The saturation field of the Hubbard model on a two-dimensional net with four-rings and four sites per cell

Spin-½ electrons move on an infinite two-dimensional lattice with sites A, B, C and D in each cell. Each cell's bonds, with the far end's cell offset in brackets, are of five types:
  α: A–C, B–D
  β: A–D
  γ: B–C
  δ: B–C(1,0), C–B(1,1)
  ζ: C–B(0,1)
Coordination numbers are 2 for A and D, and 5 for B and C.

  H = −Σ_bonds t T_ij + Σ_sites (U/2) q_i²,

with T_ij = Σ_σ (c†_iσ c_jσ + h.c.) and q_i = n_i − 1. Here t = 1 and U = 2. There is n = 1 electron per site. A field adds −ω times the total Sᶻ. What is the least ω = ω_c at which the state with all spins up is a ground state?

Bounds are rounded outwards (lower ones down, upper ones up), and Lanczos's values of Δ up. Percentages come from the printed bounds.

A lower bound on ω_c. The polarized state cannot hop, and is an eigenstate of H with energy 0 per site. If one flipped spin changes H by Δ, a dilute gas of them wins for ω < −Δ. Apply S⁻_B − S⁻_C, summed over the cells R with phase exp(ik·R) at k = (0, 0). Lanczos's recursion from this state has the diagonal elements 0, 2, 406/205, ≈2.0180, ≈2.0152 and squared couplings 18, 205/9, ≈18.983, ≈18.256. Numbers marked ≈ are rounded from exact fractions, which the later steps use. Two vectors give Δ = 1 − √(1 + 18) ≤ −3.3588, and further ones −4.9377, −5.6331 and −5.9623.
A larger basis has every configuration, up to translation, that H reaches in a few steps from a flip within one site. With 112 of them, the lowest Δ is about −5.663 at k = (0, 0), −5.195 at (0, π/2), −4.028 at (0, π), −4.847 at (2π/3, −2π/3), −4.162 at (2π/3, 2π/3), −3.572 at (π, 0) and −3.833 at (π, π/2). At k = (0, 0) the proved bounds are:
steps | configurations | ω_c is at least
1 | 18 | 3.3959
2 | 50 | 4.9568
3 | 112 | 5.6628
4 | 208 | 6.0119
6 | 496 | 6.3143
7 | 688 | 6.3866
The flip can also fall apart. A hole at k = (0, 0) changes H by at most −3.3027, and a distant down electron at k = (0, 0) by at most −3.3027, so ω_c ≥ 6.6054, which is better.

An upper bound. Spread the terms of one cell of H − ωSᶻ over equivalent places in a cluster operator h, or in several (I, II, …). The whole is then a positive sum of symmetric copies of these, so if all spins up is lowest in each, it is an exact ground state. The table has the least ω for which this was proved, with each type of term's total shared equally and with the shares optimized. In equal sharing, each of several clusters counts once for every symmetric copy that it has per cell. The equivalent sites are A ~ D and B ~ C. Sites are named by position, so B10 is site B of cell (1,0).
row | sites | bonds | equal weights | optimized | excess over 6.6054 | seconds
(a) | A00 B00 D00; B00 C00 C10; A00 C00 B01 | 1α 1β; 1γ 1δ; 1α 1ζ | 9.315 | 7.325 | 11% | 0.3
(b) | A00 B00 C00 D00; B00 C00 C10 B11 | 2α 1β 1γ; 1γ 2δ 1ζ | 7.825 | 7.151 | 8.3% | 0.1
(c) | A00 B00 C00 D00; A00 C00 B01 B11 | 2α 1β 1γ; 1α 1δ 1ζ | 13.940 | 7.303 | 11% | 0.1
(d) | A00 B00 C00 D00 C10; A00 B00 C00 D00 B01 | 2α 1β 1γ 1δ; 2α 1β 1γ 1ζ | 8.791 | 7.268 | 10% | 0.7
(e) | A00 B00 C00 D00 C10 B11 | 2α 1β 1γ 2δ 1ζ | 7.172 | 7.128 | 7.9% | 0.2
(f) | A00 B00 C00 D00 B01 B11 | 2α 1β 1γ 1δ 1ζ | 9.107 | 7.122 | 7.8% | 0.6
(g) | A00 B00 C00 D00 A10 C10 B11 | 3α 1β 1γ 2δ 1ζ | 7.150 | 7.118 | 7.8% | 2
(h) | B00 A10 B10 C10 D10 B11 B21 | 2α 1β 1γ 2δ 1ζ | 9.370 | 7.028 | 6.4% | 2

Row (a), with sites numbered from 1 as listed, has bonds α 23, β 13 in I, γ 12, δ 13 in II and α 12, ζ 23 in III. At ω = 7.33, take
  h on I = −0.873 T_23 − T_13 + 0.152 q_1² + 0.893 q_3² − 0.008 q_2² − 1.726 Sᶻ_1 − 6.618 Sᶻ_3 − 0.491 Sᶻ_2.
  h on II = −T_12 − 2 T_13 + 1.397 q_1² − 0.054 q_2² + 0.672 q_3² − 4.766 Sᶻ_1 − 1.59 Sᶻ_2 − 3.178 Sᶻ_3.
  h on III = −1.127 T_12 − T_23 + 0.955 q_1² − 0.001 q_2² − 0.006 q_3² − 6.316 Sᶻ_1 − 2.632 Sᶻ_2 − 2.003 Sᶻ_3.
All spins up has −4.4175, −4.767 and −5.4755. With Sᶻ lower by ½, 1, 3/2, … the lowest levels exceed that by about 0.0005, 0.002, 0.77, 1.34, 5.73, 8.84 on I; 0.16, 0.002, 1.02, 1.97, 6.35, 9.53 on II; 0.0008, 0.002, 1.87, 3.71, 7.81, 10.95 on III. So ω_c ≤ 7.33. The table's 7.325 has a separate certificate, not shown, with less rounded coefficients.

Row (b) has bonds α 13 24, β 14, γ 23 in I and γ 12, δ 13 24, ζ 34 in II. At ω = 7.16, take
  h on I = −2(T_13 + T_24)/2 − T_14 + 0.037 T_23 + 2(q_1² + q_4²)/2 − 0.017(q_2² + q_3²)/2 − 14.32(Sᶻ_1 + Sᶻ_4)/2 − 1.01(Sᶻ_2 + Sᶻ_3)/2.
  h on II = −1.037 T_12 − 2(T_13 + T_24)/2 − T_34 + 1.023(q_1² + q_2²)/2 + 0.994(q_3² + q_4²)/2 − 6.716(Sᶻ_1 + Sᶻ_2)/2 − 6.594(Sᶻ_3 + Sᶻ_4)/2.
All spins up has −7.665 and −6.655. The levels exceed that by about 0.002, 0.003, 0.03, 0.07, 3.78, 6.52, 11.47, 15.33 on I; 0.15, 0.004, 1.89, 3.28, 5.22, 6.66, 10.13, 13.31 on II. So ω_c ≤ 7.16. The table's 7.151 has a separate certificate.

Row (e) has bonds α 13 24, β 14, γ 23, δ 25 36, ζ 56. At ω = 7.13, take
  h = −2(T_13 + T_24)/2 − T_14 − T_23 − 2(T_25 + T_36)/2 − T_56 + 2(q_1² + q_4²)/2 + 1.069(q_2² + q_3²)/2 + 0.931(q_5² + q_6²)/2 − 14.26(Sᶻ_1 + Sᶻ_4)/2 − 7.615(Sᶻ_2 + Sᶻ_3)/2 − 6.645(Sᶻ_5 + Sᶻ_6)/2.
All spins up has −14.26. The levels exceed that by about 0.14, 0.001, 1.76, 3.15, 4.99, 6.45, 9.81, 12.83, 16.28, 19.31, 24.25, 28.52. So ω_c ≤ 7.13. The table's 7.128 has a separate certificate.

Row (h) is best, and equal weights reach only 7.15. Result: 6.6054 ≤ ω_c ≤ 7.028. So no larger complex can lie more than 0.4226 per flip below the best of the trial states. The upper bound comes from row (h), by a separate certificate that is not shown.